The saturation field of the extended Hubbard model on a chain with triangles and five sites per cell

Spin-½ electrons move on an infinite one-dimensional lattice with sites A, B, C, D and E in each cell. Each cell's bonds, with the far end's cell offset in brackets, are of four types:
  α: A–B
  β: A–E, A–E(1)
  γ: C–D
  δ: C–E, D–E
Coordination numbers are 3 for A, 1 for B, 2 for C and D, and 4 for E.

  H = Σ_bonds [−t T_ij + V q_i q_j] + Σ_sites (U/2) q_i²,

with T_ij = Σ_σ (c†_iσ c_jσ + h.c.) and q_i = n_i − 1. Here t = 1, V = 1.5 and U = 8. There is n = 1 electron per site. A field adds −ω times the total Sᶻ. What is the least ω = ω_c at which the state with all spins up is a ground state?

Bounds are rounded outwards (lower ones down, upper ones up), and Lanczos's values of Δ up. Percentages come from the printed bounds.

A lower bound on ω_c. The polarized state cannot hop, and is an eigenstate of H with energy 0 per site. If one flipped spin changes H by Δ, a dilute gas of them wins for ω < −Δ. Apply −3 S⁻_A + S⁻_B − S⁻_C − S⁻_D + 4 S⁻_E, summed over the cells R with phase exp(ikR) at k = 0. Lanczos's recursion from this state has the diagonal elements 0, 6.5, 74585/9596, ≈7.6242, ≈5.5083 and squared couplings 82/7, 2399/287, ≈7.3432, ≈10.587. Numbers marked ≈ are rounded from exact fractions, which the later steps use. Two vectors give Δ = 3.25 − √(10.5625 + 82/7) ≤ −1.4698, and further ones −1.6201, −1.6350 and −1.6381.
A larger basis has every configuration, up to translation, that H reaches in a few steps from a flip within one site. With 157 of them, the lowest Δ is about −1.641 at k = 0, −1.626 at π/6, −1.582 at π/3, −1.514 at π/2, −1.430 at 2π/3, −1.347 at 5π/6 and −1.306 at π. At k = 0 the proved bounds are:
steps | configurations | ω_c is at least
1 | 17 | 1.4963
2 | 33 | 1.6296
3 | 57 | 1.6404
4 | 83 | 1.6411
6 | 133 | 1.6412
Going on to 283 configurations adds nothing at this precision.
The flip can also fall apart. A hole at k = 0 changes H by at most 1.5108, and a distant down electron at k = 0 by at most 1.2216, which together prove nothing.

An upper bound. Spread the terms of one cell of H − ωSᶻ − μ Σ q_i over equivalent places in a cluster operator h, or in several (I, II, …). The whole is then a positive sum of symmetric copies of these, so if all spins up is lowest in each, it is an exact ground state. The table has the least ω for which this was proved, with each type of term's total shared equally and with the shares optimized. In equal sharing, each of several clusters counts once for every symmetric copy that it has per cell. The equivalent sites are C ~ D. Sites are named by position, so B1 is site B of cell 1.
row | sites | bonds | equal weights | optimized | excess over 1.6412 | seconds
(a) | A0 B0; C0 D0; C0 E0; A0 E0 | 1α; 1γ; 1δ; 1β | 5.646 | 3.661 | 123% | 0.1
(b) | C0 D0 E0; A0 B0 E0 | 1γ 2δ; 1α 1β | 3.300 | 2.950 | 80% | 0.1
(c) | A0 C0 D0 E0; A0 B0 C0 E0 | 1β 1γ 2δ; 1α 1β 1δ | 2.830 | 2.687 | 64% | 0.5
(d) | A0 C0 D0 E0; A0 B0 E0 E1 | 1β 1γ 2δ; 1α 2β | 3.177 | 2.120 | 29% | 0.4
(e) | A0 B0 C0 D0 E0 | 1α 1β 1γ 2δ | 2.655 | 2.655 | 62% | 0.1
(f) | A0 B0 A1 C1 D1 E1 | 1α 2β 1γ 2δ | 2.140 | 2.045 | 25% | 0.8
(g) | A0 B0 A1 B1 C1 D1 E1 | 2α 2β 1γ 2δ | 2.036 | 2.036 | 24% | 2
(h) | A0 B0 E0 A1 C1 D1 E1 | 1α 3β 1γ 2δ | 2.803 | 1.712 | 4.3% | 2

Row (b), with sites numbered from 1 as listed, has bonds γ 12, δ 13 23 in I and α 12, β 13 in II. At ω = 2.96 and μ = −1, take
  h on I = −T_12 − 2(T_13 + T_23)/2 + 8(q_1² + q_2²)/2 − 0.214 q_3² + 1.5 q_1 q_2 + 3(q_1 q_3 + q_2 q_3)/2 + 2(q_1 + q_2)/2 − 5.92(Sᶻ_1 + Sᶻ_2)/2 − 1.163 Sᶻ_3.
  h on II = −T_12 − 2 T_13 + 4 q_1² + 4 q_2² + 4.214 q_3² + 1.5 q_1 q_2 + 3 q_1 q_3 + q_1 + q_2 + q_3 − 2.96 Sᶻ_1 − 2.96 Sᶻ_2 − 1.797 Sᶻ_3.
All spins up has −3.5415 and −3.8585. With Sᶻ lower by ½, 1, 3/2, … the lowest levels exceed that by about 0.002, 0.005, 1.70, 2.86, 5.77, 7.08 on I; 2.09, 0.008, 3.56, 2.84, 7.28, 7.72 on II. So ω_c ≤ 2.96. The table's 2.950 has a separate certificate, not shown, with less rounded coefficients.

Row (e) has bonds α 12, β 15, γ 34, δ 35 45. At ω = 2.66 and μ = 0, take
  h = −T_12 − 2 T_15 − T_34 − 2(T_35 + T_45)/2 + 4 q_1² + 4 q_2² + 8(q_3² + q_4²)/2 + 4 q_5² + 1.5 q_1 q_2 + 3 q_1 q_5 + 1.5 q_3 q_4 + 3(q_3 q_5 + q_4 q_5)/2 − 2.66 Sᶻ_1 − 2.66 Sᶻ_2 − 5.32(Sᶻ_3 + Sᶻ_4)/2 − 2.66 Sᶻ_5.
All spins up has −6.65. The levels exceed that by about 2.55, 0.005, 3.50, 2.11, 5.79, 4.77, 8.82, 7.99, 13.19, 13.30. So ω_c ≤ 2.66. The table's 2.655 has a separate certificate.

Row (f) has bonds α 12, β 16 36, γ 45, δ 46 56. At ω = 2.05 and μ = −0.116, take
  h = −T_12 − 1.71 T_16 − 0.29 T_36 − T_45 − 2(T_46 + T_56)/2 + 4.087 q_1² − 0.087 q_3² + 4 q_2² + 8(q_4² + q_5²)/2 + 4 q_6² + 1.5 q_1 q_2 + 0.599 q_1 q_6 + 2.401 q_3 q_6 + 1.5 q_4 q_5 + 3(q_4 q_6 + q_5 q_6)/2 + 0.098 q_1 + 0.018 q_3 + 0.116 q_2 + 0.232(q_4 + q_5)/2 + 0.116 q_6 − 1.794 Sᶻ_1 − 0.256 Sᶻ_3 − 2.05 Sᶻ_2 − 4.1(Sᶻ_4 + Sᶻ_5)/2 − 2.05 Sᶻ_6.
All spins up has −5.125. The levels exceed that by about 0.002, 0.004, 0.006, 0.34, 1.42, 1.78, 3.51, 3.90, 6.07, 6.41, 9.97, 10.25. So ω_c ≤ 2.05. The table's 2.045 has a separate certificate.

Row (h) is best, and equal weights reach only 2.036. Result: 1.6412 ≤ ω_c ≤ 1.712. So no larger complex can lie more than 0.0708 per flip below the best of the trial states. The upper bound comes from row (h), by a separate certificate that is not shown.